Contact forces on a line: energy bounds for AAAABB with masses 1 : 6

Particles on a continuous line, at zero total momentum, have H = Σpᵢ²/2mᵢ − Σgᵢⱼ δ(xᵢ − xⱼ), with ħ = 1, masses m_A = 1 and m_B = 6, and couplings g_AA = 1, g_AB = 4 and g_BB = 2. Like particles are bosons. Bound the bottom E of the spectrum of AAAABB, and test its stability.

Bounds given as decimals are rounded outwards (lower ones down, upper ones up), and decimal values of ε down. Percentages come from the printed numbers.

Pairs. If the kinetic energy is shared out as Σaᵢⱼpᵢⱼ², with pᵢⱼ conjugate to xᵢ − xⱼ, each attractive pair contributes at least −g²/4a. With μ the reduced mass, the naive a = 1/(10μ) drops the pairs' overall motion, and Hall and Post's a = (mᵢ + mⱼ)/(2μΣm) does not. Their optimized version also mixes spectators' momenta into each pᵢⱼ (particles are numbered alphabetically). Percentages are gaps to the best upper bound, relative to its size.
The attractive pairs AA, AB and BB get a = (1/5, 7/60, 1/30) and E ≥ 6 × (−5/4) + 8 × (−240/7) − 30 = −4365/14 (166%), or a = (1/8, 49/192, 1/8) and E ≥ 6 × (−2) + 8 × (−768/49) − 8 = −7124/49 (24%). With p₁₂ = (p₁ − p₂)/2, p₁₅ = (p₁ − p₅)/2 − (25/72)(p₂ + p₃ + p₄) − (5/16)p₆ and p₅₆ = (p₅ − p₆)/2, the shares can be a = (0.09226, 0.2840, 0.08678), rounded down, and E ≥ −140.5 (20%).

Orderings. Cut space into the orderings of the particles, and split each contact's g into shares y and y′ for the two orderings that meet there. In one ordering, give the particles numbers u that step up by y from left to right. Completing the squares |∂ᵢΨ + 2mᵢuᵢΨ|², with Σmu shifted to 0, absorbs those shares and leaves the energy ε = −2[Σmu² − (Σmu)²/Σm], so E ≥ min ε. One choice is y = g/2. Another is Barta's, 2mᵢuᵢ = −∂ᵢ ln ψ for ψ = exp(−Σκᵢⱼ|xᵢ − xⱼ|) with κ = μg, and then ε is ψ's local energy. Mirror images are counted together.
Here κ = 1/2 (AA), 24/7 (AB) and 6 (BB).
ordering | ε for y = g/2 | 2mu from ψ | its ε
AAAABB | −575/8 | −117/14, −103/14, −89/14, −75/14, 54/7, 138/7 | −13121/98
AAABAB | −6263/32 | −117/14, −103/14, −89/14, 6/7, 3/2, 138/7 | −11345/98
AAABBA | −2183/32 | −117/14, −103/14, −89/14, 6/7, 90/7, 117/14 | −12833/98
AABAAB | −1543/8 | −117/14, −103/14, −6, 1/2, 3/2, 138/7 | −9665/98
AABABA | −6335/32 | −117/14, −103/14, −6, 1/2, 90/7, 117/14 | −11153/98
AABBAA | −67 | −117/14, −103/14, −6, 6, 103/14, 117/14 | −12737/98
ABAAAB | −6047/32 | −117/14, −90/7, −1/2, 1/2, 3/2, 138/7 | −8081/98
ABAABA | −194 | −117/14, −90/7, −1/2, 1/2, 90/7, 117/14 | −1367/14
BAAAAB | −184 | −138/7, −3/2, −1/2, 1/2, 3/2, 138/7 | −6593/98
Halving is limited by AABABA, where u = (0, 1/2, 5/2, 9/2, 13/2, 17/2) and E ≥ −2[1535/4 − (135/2)²/16] = −6335/32 (69%). Barta's choice is limited by AAAABB, and gives E ≥ −13121/98 (14%).

Best shares. Maximizing min ε, with y + y′ ≥ g at each contact, is a convex problem, whose solution is rounded here. The last column compares its multipliers with the orderings' probabilities in the best one-term trial state, each rounded so that they add up to 1.
ordering | y | ε | probability
AAAABB | 0.5, 0.5, 0.5, 3.01, 1 | −117.4 | 0.084 / 0.080
AAABAB | 0.5, 0.5, 2.82, 0.99, 1.05 | −117.7 | 0.091 / 0.090
AAABBA | 0.5, 0.5, 3, 1, 2.95 | −117.7 | 0.251 / 0.235
AABAAB | 0.5, 2.68, 1.18, 0.5, 1.21 | −117.6 | 0.074 / 0.083
AABABA | 0.5, 2.81, 1, 1.02, 2.79 | −117.6 | 0.217 / 0.214
AABBAA | 0.5, 2.98, 1, 2.98, 0.5 | −117.9 | 0.171 / 0.164
ABAAAB | 2.56, 1.32, 0.5, 0.5, 1.34 | −117.5 | 0.042 / 0.054
ABAABA | 2.66, 1.19, 0.5, 1.19, 2.66 | −117.3 | 0.064 / 0.070
BAAAAB | 1.44, 0.5, 0.5, 0.5, 1.44 | −117.7 | 0.006 / 0.010
So E ≥ −117.9, and with six decimals in y, E ≥ −117.60 (0.41%, 0.09 s).

Upper bounds. The state exp(−Σ c × gap between neighbours) is continuous if each rate c depends only on the two groups that the gap separates, and an ordering then has weight Π1/c, as does its mirror image.
Barta's ψ has c = 117/14 (A|AAABB), 138/7 (B|AAAAB), 110/7 (AA|AABB), 297/14 (AB|AAAB), 192/7 (BB|AAAA), 309/14 (AAA|ABB) and 152/7 (AAB|AAB), and the weighted mean of its ε gives E ≤ −115.9. Rates (8.1, 21, 15, 23, 26, 21, 23) give −116.66, and a sum of six such terms gives −117.12 (11 s).

Result. The same method bounds the fragments, whose energies are the break-up thresholds. For the whole cluster, −117.60 ≤ E ≤ −117.12. The thresholds obey E(AAABB) ≥ −83.32, E(AABB) + E(AA) ≥ −53.66, E(AAAAB) ≥ −40.32 and E(AAAB) + E(AB) ≥ −33.63, and the rest are no lower than the last, so AAAABB is stable by at least 33.